A sum of squares for eight Majorana fermions with six couplings

The γᵢ are Hermitian, with γᵢγⱼ + γⱼγᵢ = 2δᵢⱼ, and act on 16 states, of both fermion parities. A string is a Hermitian product such as iγ₁γ₂, and squares to 1. Enclose the lowest eigenvalue E₀ of
  (a) H = iγ₁γ₅ − iγ₃γ₅ + iγ₃γ₈ − γ₁γ₆γ₇γ₈ + γ₂γ₃γ₅γ₈ − γ₄γ₅γ₆γ₇
  (b) H = 3iγ₁γ₅ + iγ₃γ₅ − 2iγ₃γ₈ + 2γ₁γ₆γ₇γ₈ − γ₂γ₃γ₅γ₈ − γ₄γ₅γ₆γ₇
  (c) H = 2iγ₁γ₅ + iγ₃γ₅ + iγ₃γ₈ + γ₁γ₆γ₇γ₈ + γ₂γ₃γ₅γ₈ + 3γ₄γ₅γ₆γ₇

Bounds are rounded outwards (lower ones down, upper ones up). Unless stated otherwise, percentages come from the rounded numbers as printed.

(a) Giving each term its own lowest eigenvalue, E₀ ≥ −6. The aim is to write the energy as a constant plus squares A†A, whose means cannot be negative. Take
  A₁ = 2iγ₃γ₈ − 6γ₂γ₃γ₅γ₈ − 4iγ₂γ₈ + 3iγ₁γ₂γ₃γ₈ + γ₁γ₄γ₅γ₈ − 3γ₂γ₃γ₄γ₆γ₇γ₈
    A₁†A₁ = 75 − 24iγ₂γ₅ − 48iγ₃γ₅ + 36iγ₁γ₅ + 12γ₁γ₂γ₃γ₄ − 36γ₄γ₅γ₆γ₇
  A₂ = 4 + 2iγ₃γ₈ − 2γ₁γ₆γ₇γ₈ + 2γ₂γ₃γ₅γ₈ − iγ₁γ₂γ₃γ₈ + γ₂γ₃γ₄γ₆γ₇γ₈
    A₂†A₂ = 30 + 16iγ₃γ₈ − 16γ₁γ₆γ₇γ₈ + 16γ₂γ₃γ₅γ₈ + 8iγ₂γ₅ − 4γ₁γ₂γ₃γ₄ + 4iγ₁γ₅ − 4γ₄γ₅γ₆γ₇
Let W = A₁†A₁ + 3A₂†A₂, and compare it with the energy term by term:
operator | coefficient in W | in 48H
iγ₁γ₅ | 36 + 3·4 = 48 | 48
iγ₃γ₅ | −48 | −48
iγ₃γ₈ | 3·16 = 48 | 48
γ₁γ₆γ₇γ₈ | 3·(−16) = −48 | −48
γ₂γ₃γ₅γ₈ | 3·16 = 48 | 48
γ₄γ₅γ₆γ₇ | −36 + 3·(−4) = −48 | −48
iγ₂γ₅ | −24 + 3·8 = 0 | 0
γ₁γ₂γ₃γ₄ | 12 + 3·(−4) = 0 | 0
1 | 75 + 3·30 = 165 | 0
So 48H = W − 165. As ⟨W⟩ ≥ 0, E₀ ≥ −55/16 = −3.4375.

For an upper bound, start from the uniform mixture with iγ₁γ₅ = iγ₃γ₈ = −1. With c = cos θ and s = sin θ, U = exp(iθG/2) has U†PU = cP + i·sPG if P anticommutes with G. Apply U in turn for
  G = γ₁γ₄γ₆γ₇, c₁ = 21/29, s₁ = −20/29
  G = γ₁γ₂γ₃γ₈, c₂ = 21/29, s₂ = −20/29
  G = γ₁γ₃γ₆γ₇, c₃ = 15/17, s₃ = 8/17
  G = iγ₅γ₈, c₄ = 12/13, s₄ = 5/13
Only products of the fixed strings have nonzero means in the starting state, so ⟨iγ₁γ₅⟩ = −c₁c₂c₃c₄ = −79380/185861, ⟨iγ₃γ₅⟩ = c₃s₄ = 75/221, ⟨iγ₃γ₈⟩ = −c₃c₄ = −180/221, ⟨γ₁γ₆γ₇γ₈⟩ = s₃c₄ = 96/221, ⟨γ₂γ₃γ₅γ₈⟩ = c₁s₂c₃ = −6300/14297, ⟨γ₄γ₅γ₆γ₇⟩ = −s₁c₄ = 240/377. This gives ⟨H⟩ = −79380/185861 − 75/221 − 180/221 − 96/221 − 6300/14297 − 240/377 ≤ −3.0925.

Hence −3.4375 ≤ E₀ ≤ −3.0925, a gap of 11% of the trial energy's depth below the spectrum's mean (at 0). Numerically (uncertified) E₀ ≈ −3.4142, so the upper bound has 93% of the slack. Of the unrounded lower bound's slack in the ground state, in shares rounded to add up, the squares in turn hold 27%, 73%.

(b) Term by term, E₀ ≥ −10. Take
  A₁ = 4 + 2iγ₃γ₅ − 4iγ₃γ₈ − γ₁γ₄γ₅γ₈
    A₁² = 37 + 16iγ₃γ₅ − 32iγ₃γ₈ − 8γ₁γ₄γ₅γ₈
  A₂ = 4 + 3iγ₁γ₅ + 2γ₁γ₆γ₇γ₈ − γ₂γ₃γ₅γ₈ − γ₄γ₅γ₆γ₇
    A₂² = 31 + 24iγ₁γ₅ + 16γ₁γ₆γ₇γ₈ − 8γ₂γ₃γ₅γ₈ − 8γ₄γ₅γ₆γ₇ + 4γ₁γ₄γ₅γ₈
Let W = A₁² + 2A₂²:
operator | in W | in 16H
iγ₁γ₅ | 2·24 = 48 | 48
iγ₃γ₅ | 16 | 16
iγ₃γ₈ | −32 | −32
γ₁γ₆γ₇γ₈ | 2·16 = 32 | 32
γ₂γ₃γ₅γ₈ | 2·(−8) = −16 | −16
γ₄γ₅γ₆γ₇ | 2·(−8) = −16 | −16
γ₁γ₄γ₅γ₈ | −8 + 2·4 = 0 | 0
1 | 37 + 2·31 = 99 | 0
So 16H = W − 99. Thus E₀ ≥ −99/16 = −6.1875.

For an upper bound, start from the uniform mixture with iγ₁γ₅ = −1, iγ₃γ₈ = 1. Apply U in turn for
  G = γ₅γ₆γ₇γ₈, c₁ = 12/13, s₁ = 5/13
  G = γ₁γ₂γ₃γ₈, c₂ = 24/25, s₂ = 7/25
  G = γ₁γ₄γ₆γ₇, c₃ = 24/25, s₃ = −7/25
  G = iγ₅γ₈, c₄ = 40/41, s₄ = 9/41
Then ⟨iγ₁γ₅⟩ = −c₁c₂c₃c₄ = −55296/66625, ⟨iγ₃γ₅⟩ = −c₁s₄ = −108/533, ⟨iγ₃γ₈⟩ = c₁c₄ = 480/533, ⟨γ₁γ₆γ₇γ₈⟩ = −s₁c₃c₄ = −192/533, ⟨γ₂γ₃γ₅γ₈⟩ = c₁s₂ = 84/325, ⟨γ₄γ₅γ₆γ₇⟩ = −c₁c₂s₃c₄ = 16128/66625. This gives ⟨H⟩ = 3·(−55296/66625) − 108/533 − 2·(480/533) + 2·(−192/533) − 84/325 − 16128/66625 ≤ −5.7146.

Hence −6.1875 ≤ E₀ ≤ −5.7146, a gap of 8.3% of the trial energy's depth below the spectrum's mean (at 0). Numerically E₀ ≈ −6.1278, so the upper bound has 87% of the slack. The squares hold 42%, 58%.

(c) Term by term, E₀ ≥ −9. Take
  A₁ = 4 + 2iγ₁γ₅ + iγ₃γ₅ + γ₂γ₃γ₅γ₈ + 3γ₄γ₅γ₆γ₇
    A₁² = 31 + 16iγ₁γ₅ + 8iγ₃γ₅ + 8γ₂γ₃γ₅γ₈ + 24γ₄γ₅γ₆γ₇ − 2iγ₂γ₈
  A₂ = 6 + 4iγ₃γ₈ + 4γ₁γ₆γ₇γ₈ + iγ₂γ₈
    A₂² = 69 + 48iγ₃γ₈ + 48γ₁γ₆γ₇γ₈ + 12iγ₂γ₈
Let W = 6A₁² + A₂²:
operator | in W | in 48H
iγ₁γ₅ | 6·16 = 96 | 96
iγ₃γ₅ | 6·8 = 48 | 48
iγ₃γ₈ | 48 | 48
γ₁γ₆γ₇γ₈ | 48 | 48
γ₂γ₃γ₅γ₈ | 6·8 = 48 | 48
γ₄γ₅γ₆γ₇ | 6·24 = 144 | 144
iγ₂γ₈ | 6·(−2) + 12 = 0 | 0
1 | 6·31 + 69 = 255 | 0
So 48H = W − 255. Thus E₀ ≥ −85/16 = −5.3125.

For an upper bound, start from the uniform mixture with iγ₁γ₅ = iγ₃γ₈ = −1. Apply U in turn for
  G = γ₁γ₄γ₆γ₇, c₁ = 3/5, s₁ = 4/5
  G = γ₁γ₃γ₆γ₇, c₂ = 12/13, s₂ = −5/13
  G = γ₁γ₂γ₃γ₈, c₃ = 12/13, s₃ = −5/13
  G = iγ₅γ₈, c₄ = 40/41, s₄ = −9/41
Then ⟨iγ₁γ₅⟩ = −c₁c₂c₃c₄ = −3456/6929, ⟨iγ₃γ₅⟩ = c₂s₄ = −108/533, ⟨iγ₃γ₈⟩ = −c₂c₄ = −480/533, ⟨γ₁γ₆γ₇γ₈⟩ = s₂c₄ = −200/533, ⟨γ₂γ₃γ₅γ₈⟩ = c₁c₂s₃ = −36/169, ⟨γ₄γ₅γ₆γ₇⟩ = −s₁c₄ = −32/41. This gives ⟨H⟩ = 2·(−3456/6929) − 108/533 − 480/533 − 200/533 − 36/169 + 3·(−32/41) ≤ −5.0304.

Hence −5.3125 ≤ E₀ ≤ −5.0304, a gap of 5.6% of the trial energy's depth below the spectrum's mean (at 0). Numerically E₀ ≈ −5.2698, so the upper bound has 85% of the slack. The squares hold 42%, 58%.